Free energy of a mixed-spin Heisenberg cluster of six sites

Quantum spins a, b, c, d, f of size 1 and e of size 2 have H = ΣJ S·S′ = a·e + b·e + c·e + d·e + 3 (a·f + b·d + c·d). With ħ and Boltzmann's constant 1, bound F = −T ln Z at T = 5.

Bounds are rounded outwards (lower ones down, upper ones up), and the gaps between them come from the printed numbers.

There are 3⁵ × 5 = 1215 states. With X = S(S + 1) = 2 and 6, the means mₙ of Hⁿ over them are m₁ = 0, m₂ = ΣJ²XX′/3 = (4×2×6 + 3×9×2²)/3 = 52 and, with two triangles, bde and cde, m₃ = (2/3)ΣΠ(JX) − ΣJ³XX′/6 = (2/3)(2×72) − 372/6 = 34. Exact integer traces give the next ones as 7176, 30502/3, 4232344/3, 2464826.

Adding angular momenta, e·(a + b + c + d) ≥ −10, 3 a·f ≥ −6 and 3 d·(b + c) ≥ −9, so H ≥ −25. Parallel spins give the ceiling 17.

Z/1215 is the mean over the spectrum of φ(x) = exp(−(1/5)x), whose derivatives alternate in sign. A Gauss, Radau or Lobatto rule replaces the spectrum by a few weighted nodes with the same first K moments. It fixes none, one or both of those two ends as nodes, and the others are the roots of an orthogonal polynomial. By Hermite's remainder it overestimates Z if it has a node at −25, and otherwise underestimates it.
K = 2: Radau gives (52/677) φ(−25) + (625/677) φ(52/25) ≈ 11.400 + 0.609, so F ≥ −47.941.
   Radau gives (289/341) φ(−52/17) + (52/341) φ(17) ≈ 1.5625 + 0.0051, so F ≤ −37.760.
K = 3: Lobatto gives 0.031512 φ(−25) + 0.86104 φ(−450/373) + 0.10745 φ(17) ≈ 4.677 + 1.096 + 0.004, so F ≥ −44.282.
   Gauss, from the roots of 26x² − 17x − 1352, gives 0.522645 φ(−6.89159) + 0.477355 φ(7.5454) ≈ 2.07397 + 0.10555, so F ≤ −39.408.
K = 4: Radau, from the roots of 15323x² − 65641x − 681102, gives 0.010980 φ(−25) + 0.62617 φ(−4.861) + 0.36285 φ(9.145) ≈ 1.6296 + 1.6554 + 0.0583, so F ≥ −41.548.
   Radau, from the roots of 5873x² + 33983x − 189702, gives 0.33196 φ(−9.271) + 0.61256 φ(3.484) + 0.055481 φ(17) ≈ 2.120 + 0.305 + 0.002, so F ≤ −39.945.
K = 5: Lobatto, from the roots of x² + 2.5125x − 36.250, gives 0.0046672 φ(−25) + 0.4308 φ(−7.407) + 0.5195 φ(4.894) + 0.04500 φ(17) ≈ 0.6927 + 1.8951 + 0.1952 + 0.0015, so F ≥ −40.633.
   Gauss, from the roots of x³ − 0.833152x² − 137.455x + 9.32389, gives 0.197155 φ(−11.35) + 0.621624 φ(0.06781) + 0.181221 φ(12.12) ≈ 1.9083 + 0.6133 + 0.0161, so F ≤ −40.168.
K = 6: Radau, from the roots of x³ − 5.1741x² − 118.86x + 202.28, gives 0.002090 φ(−25) + 0.2821 φ(−9.528) + 0.5781 φ(1.623) + 0.1377 φ(13.08) ≈ 0.310 + 1.897 + 0.418 + 0.010, so F ≥ −40.357.
   Radau, from the roots of x³ + 8.17831x² − 85.3121x − 281.753, gives 0.11528 φ(−13.059) + 0.533064 φ(−2.80663) + 0.3196 φ(7.687) + 0.03202 φ(17) ≈ 1.5705 + 0.9345 + 0.0687 + 0.0011, so F ≤ −40.241.

Twenty traces took 0.7 s. Gaps are relative to −T ln 1215 − F, which is 4.75 at the last row's midpoint, and K = 11 is skipped.
K | F ≥ | F ≤ | gap
6 | −40.357 | −40.241 | 2.4%
7 | −40.286 | −40.260 | 0.55%
8 | −40.2706 | −40.2654 | 0.11%
9 | −40.26738 | −40.26647 | 0.019%
10 | −40.26685 | −40.26669 | 0.0034%
12 | −40.2667369 | −40.2667335 | 7.2×10⁻⁵%
For the lower bound at K = 6, the bond-by-bond floor −30 gives −40.419, and the floor −19.08 from a certified diagonalization gives −40.303.

The susceptibility has χT = tr M²e^(−H/T)/Z, with M = ΣSᶻ. The same rules bound that trace, on the spectrum weighted by M², and it is divided by the opposite bound on Z. The mean of M² over all states is ΣX/3 = 16/3, that of M²H is (2/9)ΣJXX′ = 56/3, and higher powers of H give 1036/3, 2976, 501460/9, 640432. With K = 12:
T | F ≥ | F ≤ | χT ≥ | χT ≤
20 | −143.332 | −143.331 | 4.485 | 4.486
10 | −73.536 | −73.535 | 3.804 | 3.805
5 | −40.267 | −40.266 | 2.845 | 2.846
5/2 | −26.025 | −26.021 | 1.859 | 1.866
5/4 | −21.63 | −21.10 | 0.72 | 2.14